The order of levels in a three-term power-law potential in three dimensions

(a) A particle in three dimensions has H = −∇² + V with V = 2r³ − 2/r + 2/r² (ħ²/2m = 1). Let E(n, ℓ) be the level with n radial nodes and angular momentum ℓ ≥ 0. Place E(1, 0) among the nodeless levels E(0, ℓ).
(b) As in (a), with V = 2r³ − 4/r + 2/r².

Bounds are rounded outwards (lower ones down, upper ones up). Percentages come from the rounded numbers as printed.

(a) Sector ℓ = 0. Here ∇²ψ = ψ″ + 2ψ′/r, with weight r². The isotonic potential V₀ = 1024r²/225 + 171/(100r²) has levels eₙ = (32/15)(4n + 24/5). Since
  r²(V − V₀ + 24/5) = 2r⁵ − 1024r⁴/225 + 24r²/5 − 2r + 29/100 = (r − 17/12)²[(r − 1/3)²(2r + 101/225) + 2(r − 1/5)² + 43r/1800 + 227/16200] + 93239r/777600 + 317/259200 ≥ 0
min–max gives E(1, 0) ≥ 1408/75 − 24/5 = 1048/75.

Take φ = r⁴ e^(−5r) and the orthogonal χ = (r − 11/10)φ. Matrix elements are taken as (g, Hh) = ∫(g′h′ + Vgh). Averaging over the normalized φ², ⟨rⁿ⁺¹⟩/⟨rⁿ⟩ = (n + 11)/10, so ⟨1/r²⟩ = 10/9, ⟨1/r⟩ = 1, ⟨r⟩ = 11/10, ⟨r²⟩ = 33/25, ⟨r³⟩ = 429/250, ⟨r⁴⟩ = 3003/1250 and ⟨r⁵⟩ = 9009/2500. Then
  (φ, Hφ) = ⟨2r³ + 25 − 42/r + 18/r²⟩ = 429/125 + 25 − 42 + 20 = 804/125
  (φ, Hχ) = ⟨2r⁴ − 11r³/5 + 25r − 149/2 + 341/(5r) − 99/(5r²)⟩ = 3003/625 − 4719/1250 + 55/2 − 149/2 + 341/5 − 22 = 287/1250
  (χ, Hχ) = ⟨2r⁵ − 22r⁴/5 + 121r³/50 + 25r² − 107r + 3213/20 − 4961/(50r) + 1089/(50r²)⟩ = 9009/1250 − 33033/3125 + 51909/12500 + 33 − 1177/10 + 3213/20 − 4961/50 + 121/5 = 5373/3125
  ‖χ‖² = ⟨r² − 11r/5 + 121/100⟩ = 33/25 − 121/50 + 121/100 = 11/100
The Ritz values solve (E − 804/125)(E − 21492/1375) = 82369/171875, so E(0, 0) ≤ 15168/1375 − √((6324/1375)² + 82369/171875) < 6.381 and E(1, 0) ≤ 15168/1375 + √((6324/1375)² + 82369/171875) < 15.683.

Sector ℓ = 2, where ψ = r²f(r) times a harmonic and the weight is r⁶. Take f = φ = r⁴ e^(−6r), so that f′/φ = 4/r − 6. Averaging over the normalized φ², ⟨rⁿ⁺¹⟩/⟨rⁿ⟩ = (n + 15)/12, so ⟨1/r²⟩ = 72/91, ⟨1/r⟩ = 6/7 and ⟨r³⟩ = 85/36. Then
  kinetic = ⟨36 − 48/r + 16/r²⟩ = 36 − 288/7 + 1152/91 = 684/91
  potential = ⟨2r³ − 2/r + 2/r²⟩ = 85/18 − 12/7 + 144/91 = 7519/1638
and E(0, 2) ≤ 684/91 + 7519/1638 = 2833/234 < 12.107.

Sector ℓ = 3, where ψ = r³f(r) times a harmonic and the weight is r⁸. Here H ≥ inf U with U = V + div W − W² and div W = W′ + 8W/r. For W = 5r/2 − 13/20,
  div W = 45/2 − 26/(5r) and W² = 25r²/4 − 13r/4 + 169/400
  U = 2r³ − 25r²/4 + 13r/4 + 8831/400 − 36/(5r) + 2/r²
  r²(U − 393/25) = 2r⁵ − 25r⁴/4 + 13r³/4 + 2543r²/400 − 36r/5 + 2 = (r − 3/2)²[(r − 2/3)²(2r + 73/60) + (6/5)(r − 19/36)²] + (9/200)(r − 5/6)² ≥ 0
so E(0, 3) ≥ 393/25 = 15.72.

So E(0, 2) < E(1, 0) < E(0, 3), with 13.973 ≤ E(1, 0) ≤ 15.683, a width of 20% of its numerical height above E(0, 0). Numerically (uncertified), E(1, 0) ≈ 14.7741, E(0, 0) ≈ 6.0277, E(0, 2) ≈ 11.9398 and E(0, 3) ≈ 15.8903.

(b) Sector ℓ = 0. Here ∇²ψ = ψ″ + 2ψ′/r, with weight r². Let ξ = P exp(−∫W dr) have one node. States that vanish at ξ's node form a subspace of codimension one, on which Barta's argument works on each side, so E(1, 0) ≥ inf U with U = Hξ/ξ = V + div W − W² + (2WP′ − ∇²P)/P and div W = W′ + 2W/r. W is chosen to cancel the pole, and primes mean d/dr. Take P = r − 1 and W = 2r − 1/r. Then
  2WP′ − ∇²P = 4r − 4/r = (4 + 4/r)(r − 1)
  V + div W − W² = 2r³ − 4r² + 10 − 4/r
  U = 2r³ − 4r² + 14
  U − 93/8 = 2r³ − 4r² + 19/8 = (r − 4/3)²(2r + 4/3) + 1/216 ≥ 0
so E(1, 0) ≥ 93/8 > 11.62.

Take φ = r³ e^(−9r/2) and the orthogonal χ = (r − 1)φ. Averaging over the normalized φ², ⟨rⁿ⁺¹⟩/⟨rⁿ⟩ = (n + 9)/9, so ⟨1/r²⟩ = 81/56, ⟨1/r⟩ = 9/8, ⟨r⟩ = 1, ⟨r²⟩ = 10/9, ⟨r³⟩ = 110/81, ⟨r⁴⟩ = 440/243 and ⟨r⁵⟩ = 5720/2187. Then
  (φ, Hφ) = ⟨2r³ + 81/4 − 31/r + 11/r²⟩ = 220/81 + 81/4 − 279/8 + 891/56 = 2269/567
  (φ, Hχ) = ⟨2r⁴ − 2r³ + 81r/4 − 223/4 + 45/r − 11/r²⟩ = 880/243 − 220/81 + 81/4 − 223/4 + 405/8 − 891/56 = 407/3402
  (χ, Hχ) = ⟨2r⁵ − 4r⁴ + 2r³ + 81r²/4 − 161r/2 + 437/4 − 59/r + 11/r²⟩ = 11440/2187 − 1760/243 + 220/81 + 45/2 − 161/2 + 437/4 − 531/8 + 891/56 = 45617/30618
  ‖χ‖² = ⟨r² − 2r + 1⟩ = 10/9 − 2 + 1 = 1/9
The Ritz values solve (E − 2269/567)(E − 45617/3402) = 165649/1285956, so E(0, 0) ≤ 59231/6804 − √((32003/6804)² + 165649/1285956) < 3.99 and E(1, 0) ≤ 59231/6804 + √((32003/6804)² + 165649/1285956) < 13.43.

Sector ℓ = 2, where ψ = r²f(r) times a harmonic and the weight is r⁶. Take f = φ = r⁴ e^(−6r), so that f′/φ = 4/r − 6. Averaging over the normalized φ², ⟨rⁿ⁺¹⟩/⟨rⁿ⟩ = (n + 15)/12, so ⟨1/r²⟩ = 72/91, ⟨1/r⟩ = 6/7 and ⟨r³⟩ = 85/36. Then
  kinetic = ⟨36 − 48/r + 16/r²⟩ = 36 − 288/7 + 1152/91 = 684/91
  potential = ⟨2r³ − 4/r + 2/r²⟩ = 85/18 − 24/7 + 144/91 = 673/234
and E(0, 2) ≤ 684/91 + 673/234 = 17023/1638 < 10.40.

Sector ℓ = 3, where ψ = r³f(r) times a harmonic and the weight is r⁸. Here H ≥ inf U with U = V + div W − W² and div W = W′ + 8W/r. For W = 2r,
  div W = 18 and W² = 4r²
  U = 2r³ − 4r² + 18 − 4/r + 2/r²
  r²(U − 109/8) = 2r⁵ − 4r⁴ + 35r²/8 − 4r + 2 = 2(r − 1)² + r²(r − 4/3)²(2r + 4/3) + r²/216 ≥ 0
so E(0, 3) ≥ 109/8 > 13.62.

So E(0, 2) < E(1, 0) < E(0, 3), with 11.62 ≤ E(1, 0) ≤ 13.43, a width of 20% of its numerical height above E(0, 0). Numerically (uncertified), E(1, 0) ≈ 12.631, E(0, 0) ≈ 3.735, E(0, 2) ≈ 10.252 and E(0, 3) ≈ 14.393.